A conformal image of the disc, of degree 9

The region is the image of |z| < 1 under f = z + z⁵/30 − z⁷/42 + z⁸/16 + z⁹/54. Bound the lowest eigenvalue λ of the continuum −∇² with a hard wall.

Bounds are rounded outwards (lower ones down, upper ones up). Gaps and percentages come from the printed bounds.

Here f′ = 1 + z⁴/6 − z⁶/6 + z⁷/2 + z⁸/6, and 1/6 + 1/6 + 1/2 + 1/6 ≤ 1, so Re f′ > 0 and f is one-to-one. Pulled back to the disc, with z = r exp(iθ), the problem is −∇²ψ = λ|f′|²ψ. The area is π(1 + 1/180 + 1/252 + 1/32 + 1/324) ≤ 1.04387π, so with j = 2.4048255…, Faber–Krahn gives λ ≥ j²/1.04387 ≥ 5.540. The trial state 1 − r² gives λ ≤ 1/(1/6 + 1/7560 + 1/18144 + 1/2880 + 1/35640) ≤ 5.980. The torsion function solves −∇²w₁ = |f′|² term by term:

source | term of w₁ | ∫source×w₁/π
1 | (1 − r²)/4 | 0.126301
r⁸/36 | (1 − r¹⁰)/3600 | 0.000236
r¹²/36 | (1 − r¹⁴)/7056 | 0.000127
r¹⁴/4 | (1 − r¹⁶)/1024 | 0.000890
r¹⁶/36 | (1 − r¹⁸)/11664 | 0.000079
−r¹³/6 × cos θ | −(r − r¹⁵)/1344 × cos θ | 0.000001
r¹⁵/6 × cos θ | (r − r¹⁷)/1728 × cos θ | −5×10⁻⁷
−r¹⁰/18 × cos 2θ | −(r² − r¹²)/2520 × cos 2θ | 0.000001
−r¹⁴/18 × cos 2θ | −(r² − r¹⁶)/4536 × cos 2θ | 0.000001
r¹¹/6 × cos 3θ | (r³ − r¹³)/960 × cos 3θ | 0.000004
r⁴/3 × cos 4θ | (r⁴ − r⁶)/60 × cos 4θ | 0.000098
r¹²/18 × cos 4θ | (r⁴ − r¹⁴)/3240 × cos 4θ | 0.000005
−r⁶/3 × cos 6θ | −(r⁶ − r⁸)/84 × cos 6θ | 0.000035
r⁷ × cos 7θ | (r⁷ − r⁹)/32 × cos 7θ | 1/4608
r⁸/3 × cos 8θ | (r⁸ − r¹⁰)/108 × cos 8θ | 0.000017

The last column adds up to m₁ ≤ 0.12802. The disc with the same torsional rigidity πm₁ has a lower level (Kohler-Jobin), so λ ≥ j²/√(8m₁) ≥ 5.7145. Iterate −∇²wₙ₊₁ = |f′|²wₙ exactly, with mₙ = ∫|f′|²wₙ/π and m₀ = area/π. Then wₙ has the energy m₂ₙ₋₁/m₂ₙ, an upper bound, and the variance m₂ₙ₋₂/m₂ₙ − (m₂ₙ₋₁/m₂ₙ)². From below, Payne–Rayner's (∫ψ)² ≥ (4π/λ)∫ψ² gives λ²ⁿ⁺¹ ≥ 4/m₂ₙ, and Temple can use λ₂ ≥ 11, twice Faber–Krahn's bound (Krahn–Szegő).

n | m₂ₙ₋₁ | m₂ₙ | variance | Payne–Rayner | Temple | upper | Temple's gap/upper | time so far
1 | 0.12801234 | 0.021315336 | 12.9045 | 5.7251 | 3.421 | 6.006 | 43% | 6 ms
2 | 0.0036703721 | 0.00063547145 | 0.1824 | 5.7516 | 5.740 | 5.7759 | 0.62% | 50 ms
3 | 0.00011013108 | 1.9089920×10⁻⁵ | 0.0062 | 5.7567 | 5.7678 | 5.76907 | 0.022% | 0.2 s

The best mixtures of the first two, three and four iterates put λ in [5.753, 5.770], [5.768777, 5.768820] and [5.768817, 5.768819]. Against the last upper bound, Faber–Krahn is 4.0% too low, and Kohler-Jobin 0.94%.